Bound states of a network with eight attractive vertices and four leads

The wires are AB, AD, BC, BE, CJ, DF, EG, GH, GJ, HI, HL, IK, KL of length 1. Half-infinite leads start at B (two of them) and L (two of them). A continuous ψ has the energy ∫ψ′² + Σαψ(vertex)², with α = −1 at A, C, E, H, I, J, K and L; α = 0 at B, F and G; α = 2 at D. Count the levels λ = −κ² below the continuum, and bound them.

Bounds on λ and κ are rounded outwards (lower ones down, upper ones up), and for the supersolution κ coth κℓ is rounded down and κ/sinh κℓ up. Percentages and factors come from the printed bounds, and are rounded up.

For given vertex values, named after the vertices, the least energy is approached with ψ linear on the wires and nearly constant on the leads:

A² + 3B² + C² + 4D² + E² + F² + 3G² + 2H² + I² + J² + K² + L² − 2AB − 2AD − 2BC − 2BE − 2CJ − 2DF − 2EG − 2GH − 2GJ − 2HI − 2HL − 2IK − 2KL
= (F − D)² + 3(D − A/3)² + (2/3)(A − 3B/2)² + (3/2)(B − 2C/3 − 2E/3)² + (1/3)(C − 2E − 3J)² − (E + G + 2J)² + 2(J + G/2)² + (7/2)(G − 2H/7)² + (12/7)(H − 7I/12 − 7L/12)² + (5/12)(I − 12K/5 − 7L/5)² − (7/5)(K + 12L/7)² + (26/7)L².

With two negative squares, there are exactly two negative levels.

Cutting every wire at its midpoint lowers all levels, and forcing ψ = 0 at a vertex's neighbours raises the lowest. Either way, each attractive vertex is left at the centre of a star, whose κ solves one equation.

vertex | cut star | pinned star
A, C, E, I, J, K | κ[2 tanh(κ/2)] = 1, κ ≤ 1.044 | unbound: Σ1/ℓ = 2 ≥ 1
H | κ[3 tanh(κ/2)] = 1, κ ≤ 0.84 | unbound: Σ1/ℓ = 3 ≥ 1
L | κ[2 + 2 tanh(κ/2)] = 1, κ ≤ 0.416 | unbound: Σ1/ℓ = 2 ≥ 1

So λ₁ ≥ −1.09. No pinned star binds, though the network does.

For given vertex values, the least energy plus κ²∫ψ² is a quadratic form. Its matrix Q has the diagonal α + κ×(leads) + Σκ coth κℓ and the off-diagonals −κ/sinh κℓ. At κ = 0.81, (κ coth κℓ, κ/sinh κℓ) is (1.209, 0.899) for ℓ = 1. Rounded down and applied to (7, 9, 25, 2, 20, 2, 22, 37, 58, 30, 54, 27), Q gives

A: 1.418×7 − 0.899×(9 + 2) = 0.037
B: 5.247×9 − 0.899×(7 + 25 + 20) = 0.475
C: 1.418×25 − 0.899×(9 + 30) = 0.389
D: 4.418×2 − 0.899×(7 + 2) = 0.745
E: 1.418×20 − 0.899×(9 + 22) = 0.491
F: 1.209×2 − 0.899×2 = 0.62
G: 3.627×22 − 0.899×(20 + 37 + 30) = 1.581
H: 2.627×37 − 0.899×(22 + 58 + 27) = 1.006
I: 1.418×58 − 0.899×(37 + 54) = 0.435
J: 1.418×30 − 0.899×(25 + 22) = 0.287
K: 1.418×54 − 0.899×(58 + 27) = 0.157
L: 3.038×27 − 0.899×(37 + 54) = 0.217

Such a positive vector with no negative row (a supersolution) makes Q positive semidefinite, so λ₁ ≥ −0.6561. In general Q has one negative pivot for each level below −κ². Take the pivots from A to L.

At κ = 0.801 they are 1.41, 4.64, 1.24, 3.75, 1.21, 0.988, 2.94, 2.34, 1.06, 0.347, 0.620, 0.0070, and at 0.8 the negative one is L's −0.017, so −0.6417 ≤ λ₁ ≤ −0.6400.
At κ = 0.658 they are 1.28, 4.06, 1.07, 3.47, 1.01, 0.888, 2.56, 2.08, 0.864, −0.175, 0.493, 0.012, and at 0.657 the negative ones are J's −0.18 and L's −0.057, so −0.4330 ≤ λ₂ ≤ −0.4316.

Against those upper bounds, κ² of the deepest cut stars overstates the binding energies by at most 71% and a factor of 2.6, and the supersolution, with κ set just above the numerical ground state's, overstates the first by at most 2.6%.

With R the inverse of the zero-energy form's matrix, changing one α by −1/Rᵥᵥ makes that form singular, and a level passes through zero.

vertex | α | Rᵥᵥ | the count becomes
A | −1 | 57/26 | 3 for α < −83/57 ≈ −1.46
B | 0 | 4/13 | 3 for α < −13/4
C | −1 | 5/26 | 3 for α < −31/5
D | 2 | 15/26 | 3 for α < 4/15 ≈ 0.267
E | −1 | 1 | 3 for α < −2
F | 0 | 41/26 | 3 for α < −26/41 ≈ −0.634
G | 0 | 4/13 | 3 for α < −13/4
H | −1 | 7/26 | 3 for α < −33/7 ≈ −4.71
I | −1 | 7/26 | 3 for α < −33/7 ≈ −4.71
J | −1 | 15/26 | 3 for α < −41/15 ≈ −2.73
K | −1 | 1/13 | 3 for α < −14
L | −1 | 7/26 | 3 for α < −33/7 ≈ −4.71